Moment hierarchy for the spin-1/2 Heisenberg model on a 1/4-depleted simple cubic lattice, J = (−0.3, 0.2, 0.2, 1)

Spins 1/2 sit on an infinite simple cubic lattice with 1/4 of its sites removed. Its 3D cell has six sites (A1, A2, B1, B2, C1, C2), and B1(1,0,0) is B1 shifted by (1,0,0) cells. Each cell's 14 bonds form four symmetry classes:
class 1, J₁ = −0.3: A1–B1, A1–B1(1,0,0), A2–B2, A2–B2(−1,0,0) (making chains)
class 2, J₂ = 0.2: B1–B2(0,1,0), B1–B2(−1,1,0) (making chains)
class 3, J₃ = 0.2: A1–C2, A1–C2(1,0,0), A2–C1, A2–C1(−1,0,0) (making chains)
class 4, J₄ = 1: A1–C1, A1–C1(0,0,−1), A2–C2, A2–C2(0,0,1) (making chains)
H = Σ J Sᵢ·Sⱼ counts each bond once, with ħ = 1. Bound the ground-state energy per site, e.

Bounds and proved ranges are rounded outwards (lower ends down, upper ends up), and a tiny safety margin can shift even round values. Gaps and percentages come from the printed numbers.

Let c₁, c₂, c₃, c₄ be the means of ⟨S·S⟩ over each class. Then e = −0.2 c₁ + (1/15)c₂ + (2/15)c₃ + (2/3)c₄. Adding angular momenta shows −c₁ ≥ −1/4 on a bond, 2c₄ ≥ −1 on a two-arm star (A1, C1, C1(0,0,−1)), 2c₂ ≥ −1 on a two-arm star (B1, B2(0,1,0), B2(−1,1,0)) and c₃ + 2c₄ ≥ −5/4 on a three-arm star (A1, C1, C2, C1(0,0,−1)). Multiplying by 0.2, 0.2, 1/30 and 2/15 and summing gives e ≥ −0.4500.

Any state bounds e from above. These repeat a unit along the given cell vectors, perhaps with commuting or disjoint gates on top, so that interval arithmetic can evaluate them on the infinite lattice.
optimized unit | repeated by | e ≤
twelve unentangled spins | (1,0,0) (0,2,1) (0,0,1) | −0.2666
twelve spins with 28 commuting gates exp(−iθSᶻSᶻ), one a bond, in local axes | (1,0,0) (0,2,1) (0,0,1) | −0.3509
one 16-site and one 8-site cluster | (3,0,−1) (1,0,1) (0,1,0) | −0.3284
one 16-site and one 8-site cluster joined by three 4-site gates | (2,1,0) (1,0,1) (1,−1,−1) | −0.3400

The matrix ⟨P†Q⟩ over any list of operators is positive semidefinite in every state. A ground state averaged over symmetries keeps its energy, so entries can be equated under translations and 8 point operations, and many vanish or coincide by spin symmetries and time reversal. Optimizing over the remaining entries, or moments, is a semidefinite program, whose dual certificate is verified in interval arithmetic. Lists are centred on A1, B1 and C1, with 1 included, and reach is the sum of an operator's sites' distances from the centre, in bonds. For example, with A1, B1, C2 as sites 0 to 2, the matrix's real part, summed over components, includes
P \ Q | S₀ | S₁ | S₂ | iS₀×S₁ | iS₀×S₂
S₀ | 3/4 | c₁ | c₃ | −c₁ | −c₃
S₁ | c₁ | 3/4 | ⟨S₁·S₂⟩ | c₁ | 0
S₂ | c₃ | ⟨S₁·S₂⟩ | 3/4 | 0 | c₃
iS₀×S₁ | −c₁ | c₁ | 0 | 3/8 − (1/2)c₁ | (1/2)⟨S₁·S₂⟩
iS₀×S₂ | −c₃ | 0 | c₃ | (1/2)⟨S₁·S₂⟩ | 3/8 − (1/2)c₃

rung | operators added (how many at each centre) | moments | e ≥ | relative gap to −0.3509 | uncertified c₁, c₂, c₃, c₄ | seconds
1 | Sᵢ to reach 1 (7+5+5) | 16 | −0.8001 | 128% | 0.75, −0.75, −0.75, −0.75 | <0.1
2 | Sᵢ to reach 2 (18+17+20) | 61 | −0.8001 | 128% | 0.75, −0.75, −0.75, −0.75 | <0.1
3 | Sᵢ·Sⱼ on bonds to reach 3 (24+20+24) | 161 | −0.4925 | 40% | 0.24, −0.49, −0.29, −0.56 | <0.1
4 | Sᵢ×Sⱼ on bonds to reach 3 (24+20+24) | 356 | −0.3948 | 13% | 0.19, −0.43, −0.18, −0.45 | <0.1
5 | rank-2 SᵢSⱼ on bonds to reach 3 (24+20+24) | 356 | −0.3948 | 13% | 0.19, −0.43, −0.18, −0.45 | 0.1
6 | products of spins two steps apart to reach 2 (78+54+63) | 1097 | −0.3884 | 11% | 0.18, −0.44, −0.17, −0.45 | 0.6
7 | three-spin products to reach 3 (132+88+104) | 1097 | −0.3820 | 8.9% | 0.18, −0.42, −0.18, −0.44 | 2
8 | Sᵢ to reach 3 (46+41+42); Sᵢ·Sⱼ on bonds to reach 5 (66+58+64); Sᵢ×Sⱼ on bonds to reach 5 (66+58+64); rank-2 SᵢSⱼ on bonds to reach 5 (66+58+64) | 3987 | −0.3759 | 7.1% | 0.17, −0.42, −0.17, −0.44 | 18
Rank 2 is the symmetric traceless part of the tensor product, and pairs two steps apart get all three products. Three-spin products live on connected triples, as Sᵢ(Sⱼ·Sₖ) and Sᵢ·(Sⱼ×Sₖ). The levels of a two-arm star require 2c₄ ≥ −1, but rungs 1, 2 and 3 have −1.50, −1.50 and −1.12. Rung 4 has −0.90.

Starting from rung 7's −0.3820, each group of operators is either dropped or extended by one shell, and the extensions' gains were used to choose rung 8:
operators | e ≥ if dropped | next reach (how many) | moments | e ≥ if extended
Sᵢ | −0.3833 | 3 (46+41+42) | 2071 | −0.3784
Sᵢ·Sⱼ on bonds | −0.3820 | 5 (66+58+64) | 1741 | −0.3817
Sᵢ×Sⱼ on bonds | −0.3842 | 5 (66+58+64) | 2369 | −0.3775
rank-2 SᵢSⱼ on bonds | −0.3820 | 5 (66+58+64) | 3013 | −0.3820
products of spins two steps apart | −0.3828 | not run | – | –
three-spin products | −0.3884 | 4 (160+104+124) | 2093 | −0.3817
Dropping three-spin products costs most, 0.0064 or 21% of that rung's gap. Of the extensions that were run, that of Sᵢ×Sⱼ on bonds gains most, 0.0045 or 14% of that rung's gap. Adding Sᵢ·Sⱼ on bonds gained 0.3076 at first, but none of that is lost by dropping them now.

Rung 8 raises the −0.4500 worked out above to −0.3759, with a separate certificate that isn't printed. So −0.3759 ≤ e ≤ −0.3509, which is 0.0843 to 0.1093 below the unentangled state's −0.2666. Quantum Monte Carlo on 1152 sites at temperature 1/40 gives an uncertified −0.3632 ± 0.0001, 51% of the way from the lower bound to the upper. Minimizing and maximizing a mean under rung 7 and e ≤ −0.3509 bounds it too.
symmetry-averaged mean | rung 8, uncertified | best trial state | proved range
c₁ | 0.170 | 0.190 | −0.016 to 0.244
c₂ | −0.422 | −0.358 | −0.468 to 0.056
c₃ | −0.173 | −0.189 | not run
c₄ | −0.436 | −0.396 | −0.467 to −0.354
S·S on A1–A2 (2 steps) | 0.153 | not run | −0.135 to 0.243
S·S on A1–A1(1,0,0) (2 steps) | 0.139 | not run | −0.259 to 0.248
S·S on A1–B2 (3 steps) | 0.176 | not run | ≥ −0.296
S·S on A1–C1(1,0,0) (3 steps) | −0.143 | not run | not run
S·S on A1–A2(−1,0,0) (4 steps) | 0.168 | not run | not run

At other values of the spin S, rung 7 and a state with commuting gates, its repeating unit and angles chosen afresh for each row, give these bounds, beside the rung's uncertified means, all divided by S²:
S | e/S² ≥ | e/S² ≤ | relative gap | c₁ | c₂ | c₃ | c₄ | S·S on A1–A2
1 | −1.2762 | −1.2167 | 4.9% | 0.86 | −1.32 | −0.87 | −1.35 | 0.82
3/2 | −1.2002 | −1.1632 | 3.2% | 0.91 | −1.20 | −0.92 | −1.22 | 0.89
2 | −1.1647 | −1.1378 | 2.4% | 0.94 | −1.14 | −0.95 | −1.16 | 0.92
5/2 | −1.1441 | −1.1230 | 1.9% | 0.95 | −1.11 | −0.96 | −1.13 | 0.94
3 | −1.1306 | −1.1132 | 1.6% | 0.96 | −1.09 | −0.97 | −1.11 | 0.95